Interpolating in the repulsion: masses 3, 1 and ∞ and charges −1, −1.2 and 4/3

In the 3D continuum (ħ = 1), three particles with masses 3, 1 and ∞ and charges −1, −1.2 and 4/3 have
H = p₁²/6 + p₂²/2 + 1.2/r₁₂ − 4/(3r₁₃) − 1.6/r₂₃.
E is the bottom of the spectrum, with particle 3 fixed.

Final and intermediate bounds are rounded outwards (lower ones down, upper ones up), with their coefficients rounded in the safe direction. Gaps come from the printed bounds.

1. Bazley's bound. Without 1.2/r₁₂ the ground state is exp(−4r₁₃ − 1.6r₂₃), at −8/3 − 1.28 = −296/75, and the next level is 0.96 higher. That alone gives E ≥ −3.9467. The bare ground state has ⟨r₁₂⟩ = 3/8 + 3/3.2 − (3·4² + 7·4·1.6 + 3·1.6²)/(2·5.6³) ≤ 1.027, so by Cauchy–Schwarz 1.2/r₁₂ is at least 1.2/1.027 times its projector. That lifts this one state and leaves the next level where it is.
E ≥ −296/75 + min(1.2/1.027, 0.96) = −224/75 ≥ −2.9867. Let E(c) be the energy with c/r₁₂ as the repulsion. The same value −224/75 already bounds E(0.986), since 0.96·1.027 ≤ 0.986, so the rest of the repulsion has gone unused.

2. A coupling at which nothing binds. Below the threshold, the deeper atom's energy, E(c) would be an eigenvalue (HVZ theorem), with an eigenfunction ψ. Following Lieb, take the inner product of its equation with r₁₃ψ. The p₁² term is positive by Hardy's inequality, particle 2's atom minus E(c) is positive, and particle 1's attraction gives minus its coupling. Adding the same for r₂₃ψ, c⟨(r₁₃ + r₂₃)/r₁₂⟩ is less than the sum of the attractive couplings, and it is at least c by the triangle inequality. At c = 4/3 + 1.6 = 44/15 no eigenvalue can lie below the threshold, so E(44/15) = −8/3.

3. Chords. E(c) is an infimum of linear functions, so it lies above its chords. More is true: after the best dilation a state has √(−⟨H⟩) = (net attraction)/(2√(kinetic energy)), which is linear in c, so their supremum √(−E) is convex and lies below its chords.
On the chord from c = 0 to 44/15, E = E(1.2) gives the far end the weight 1.2/(44/15) = 9/22:
E ≥ −(13/22)·(296/75) − (9/22)·(8/3) = −2824/825 ≥ −3.4231,
E ≥ −((13/22)·√(296/75) + (9/22)·√(8/3))² ≥ −3.3929.
On the chord from c = 0.986 to 44/15, E = E(1.2) gives the far end the weight (1.2 − 0.986)/(44/15 − 0.986) = 321/2921:
E ≥ −(2600/2921)·(224/75) − (321/2921)·(8/3) ≥ −2.9516,
E ≥ −((2600/2921)·√(224/75) + (321/2921)·√(8/3))² ≥ −2.9507.

4. A trial state. Any state's mean energy bounds E from above. Put r₁₂ = x + y, r₁₃ = x + z, r₂₃ = y + z, with volume r₁₂r₁₃r₂₃ dx dy dz. For the weight exp(−αx − βy − γz), let Π = αβγ. In units of 1/Π³, the overlap (the integral of 1) is 2(α + β + γ)(αβ + αγ + βγ) − 4Π, and the integral of 1/r₁₂ is 2α²β² + (α + β + γ)Π. By parts, ψ = e^(−F) has ⟨p²⟩ = ⟨∇²F⟩/2. Between two exponentials with exponents a, b and a′, b′ at a particle, its p² gives (a + b)(a′ + b′) − (ab′ + a′b)(1 − cos θ), with θ the angle there, and the integral of 1 − cos θ₁ is 4α²(β + γ). Take ψ = φ + χ/2, with φ = exp(−8r₁₃ − r₂₃) and χ = exp(3r₁₂ − 8r₁₃ − 6r₂₃).
φ² has (α, β, γ) = (16, 2, 18), Π = 576 and overlap 2·36·356 − 4·576 = 23328. 1/r₁₂ gives 2·32² + 20736 = 22784, 1/r₁₃ gives 2·288² + 20736 = 186624 and 1/r₂₃ gives 2·36² + 20736 = 23328.
Then p₁² gives 8·186624 = 1492992 and p₂² gives 23328. The kinetic energy is (1/6)·1492992 + (1/2)·23328 = 260496 and the net attraction is −1.2·22784 + (4/3)·186624 + 1.6·23328 = 258816.
φχ has (α, β, γ) = (13, 4, 23), Π = 1196 and overlap 2·40·443 − 4·1196 = 30656. 1/r₁₂ gives 2·52² + 47840 = 53248, 1/r₁₃ gives 2·299² + 47840 = 226642 and 1/r₂₃ gives 2·92² + 47840 = 64768. The three 1 − cos θ give 18252, 2304 and 35972.
Then p₁² gives 40·30656 + 24·18252 = 1664288 and p₂² gives 3·30656 + 3·2304 = 98880. The kinetic energy is (1/6)·1664288 + (1/2)·98880 = 980464/3 and the net attraction is −1.2·53248 + (4/3)·226642 + 1.6·64768 = 5128808/15.
χ² has (α, β, γ) = (10, 6, 28), Π = 1680 and overlap 2·44·508 − 4·1680 = 37984. 1/r₁₂ gives 2·60² + 73920 = 81120, 1/r₁₃ gives 2·280² + 73920 = 230720 and 1/r₂₃ gives 2·168² + 73920 = 130368.
Then p₁² gives −3·81120 + 8·230720 = 1602400 and p₂² gives −3·81120 + 6·130368 = 538848. The kinetic energy is (1/6)·1602400 + (1/2)·538848 = 1609472/3 and the net attraction is −1.2·81120 + (4/3)·230720 + 1.6·130368 = 6283072/15.
Relative to φ², the other two have the weights (144/299)³ ≈ 0.1117053 and (1/4)·(12/35)³ ≈ 0.01007580. The sums are about 27135.2 for the norm, 302409 for the kinetic energy and 301231 for the attraction.
Multiplying the exponents by λ gives ⟨H⟩ ≤ 11.1446λ² − 11.1011λ. At λ ≈ 0.4980, E ≤ −11.1011²/(4·11.1446) ≤ −2.7644.

Result: −2.9507 ≤ E ≤ −2.7644. Relative to the threshold's magnitude, 8/3, the gaps are 44.3% (no repulsion), 8.3% (Bazley), 24.7% (chord from 0), 23.6% (its square-root form), 7.0% (chord from 0.986) and 7.0% (square-root chord from 0.986). A large basis gives −2.7676 (uncertified), 0.1831 above the lower bound and 0.0032 below the upper. The last particle's binding energy is between 0.0977 and 0.2841.

Second case. Three particles with masses 3, 1 and ∞ and charges −1, −3/2 and 4/3 have
H = p₁²/6 + p₂²/2 + 3/(2r₁₂) − 4/(3r₁₃) − 2/r₂₃.

1. Bazley's bound. Without 3/(2r₁₂) the ground state is exp(−4r₁₃ − 2r₂₃), at −8/3 − 2 = −14/3, and the next level is 3/2 higher. That alone gives E ≥ −4.667. The bare ground state has ⟨r₁₂⟩ = 3/8 + 3/4 − (3·4² + 7·4·2 + 3·2²)/(2·6³) = 185/216, so by Cauchy–Schwarz 3/(2r₁₂) is at least (3/2)/(185/216) times its projector.
E ≥ −14/3 + min((3/2)/(185/216), 3/2) = −19/6 ≥ −3.167. The same value −19/6 already bounds E(1.29), since (3/2)·(185/216) ≤ 1.29, so the rest of the repulsion has gone unused.

2. A coupling at which nothing binds. At c = 4/3 + 2 = 10/3 no eigenvalue can lie below the threshold, so E(10/3) = −8/3.

3. Chords.
On the chord from c = 0 to 10/3, E = E(3/2) gives the far end the weight (3/2)/(10/3) = 9/20:
E ≥ −(11/20)·(14/3) − (9/20)·(8/3) = −113/30 ≥ −3.767,
E ≥ −((11/20)·√(14/3) + (9/20)·√(8/3))² ≥ −3.698.
On the chord from c = 1.29 to 10/3, E = E(3/2) gives the far end the weight (3/2 − 1.29)/(10/3 − 1.29) = 63/613:
E ≥ −(550/613)·(19/6) − (63/613)·(8/3) = −5729/1839 ≥ −3.116,
E ≥ −((550/613)·√(19/6) + (63/613)·√(8/3))² ≥ −3.114.

4. A trial state. Take ψ = φ + 0.8χ, with φ = exp(−7r₁₃ − r₂₃) and χ = exp(2r₁₂ − 6r₁₃ − 5r₂₃).
φ² has (α, β, γ) = (14, 2, 16), Π = 448 and overlap 2·32·284 − 4·448 = 16384. 1/r₁₂ gives 2·28² + 14336 = 15904, 1/r₁₃ gives 2·224² + 14336 = 114688 and 1/r₂₃ gives 2·32² + 14336 = 16384.
Then p₁² gives 7·114688 = 802816 and p₂² gives 16384. The kinetic energy is (1/6)·802816 + (1/2)·16384 = 425984/3 and the net attraction is −(3/2)·15904 + (4/3)·114688 + 2·16384 = 485488/3.
φχ has (α, β, γ) = (11, 4, 19), Π = 836 and overlap 2·34·329 − 4·836 = 19028. 1/r₁₂ gives 2·44² + 28424 = 32296, 1/r₁₃ gives 2·209² + 28424 = 115786 and 1/r₂₃ gives 2·76² + 28424 = 39976. The three 1 − cos θ give 11132, 1920 and 21660.
Then p₁² gives 28·19028 + 14·11132 = 688632 and p₂² gives 3·19028 + 2·1920 = 60924. The kinetic energy is (1/6)·688632 + (1/2)·60924 = 145234 and the net attraction is −(3/2)·32296 + (4/3)·115786 + 2·39976 = 557668/3.
χ² has (α, β, γ) = (8, 6, 22), Π = 1056 and overlap 2·36·356 − 4·1056 = 21408. 1/r₁₂ gives 2·48² + 38016 = 42624, 1/r₁₃ gives 2·176² + 38016 = 99968 and 1/r₂₃ gives 2·132² + 38016 = 72864.
Then p₁² gives −2·42624 + 6·99968 = 514560 and p₂² gives −2·42624 + 5·72864 = 279072. The kinetic energy is (1/6)·514560 + (1/2)·279072 = 225296 and the net attraction is −(3/2)·42624 + (4/3)·99968 + 2·72864 = 645248/3.
Relative to φ², the other two have the weights 1.6·(112/209)³ ≈ 0.2462267 and 0.64·(14/33)³ ≈ 0.04886774. The sums are about 22115.4 for the norm, 188765 for the kinetic energy and 218111 for the attraction.
Multiplying the exponents by λ gives ⟨H⟩ ≤ 8.5355λ² − 9.8624λ. At λ ≈ 0.5777, E ≤ −9.8624²/(4·8.5355) ≤ −2.848.

Result: −3.114 ≤ E ≤ −2.848. Relative to the threshold's magnitude, 8/3, the gaps are 68.2% (no repulsion), 12.0% (Bazley), 34.5% (chord from 0), 31.9% (its square-root form), 10.05% (chord from 1.29) and 10.0% (square-root chord from 1.29). A large basis gives −2.855 (uncertified). The last particle's binding energy is between 0.181 and 0.448.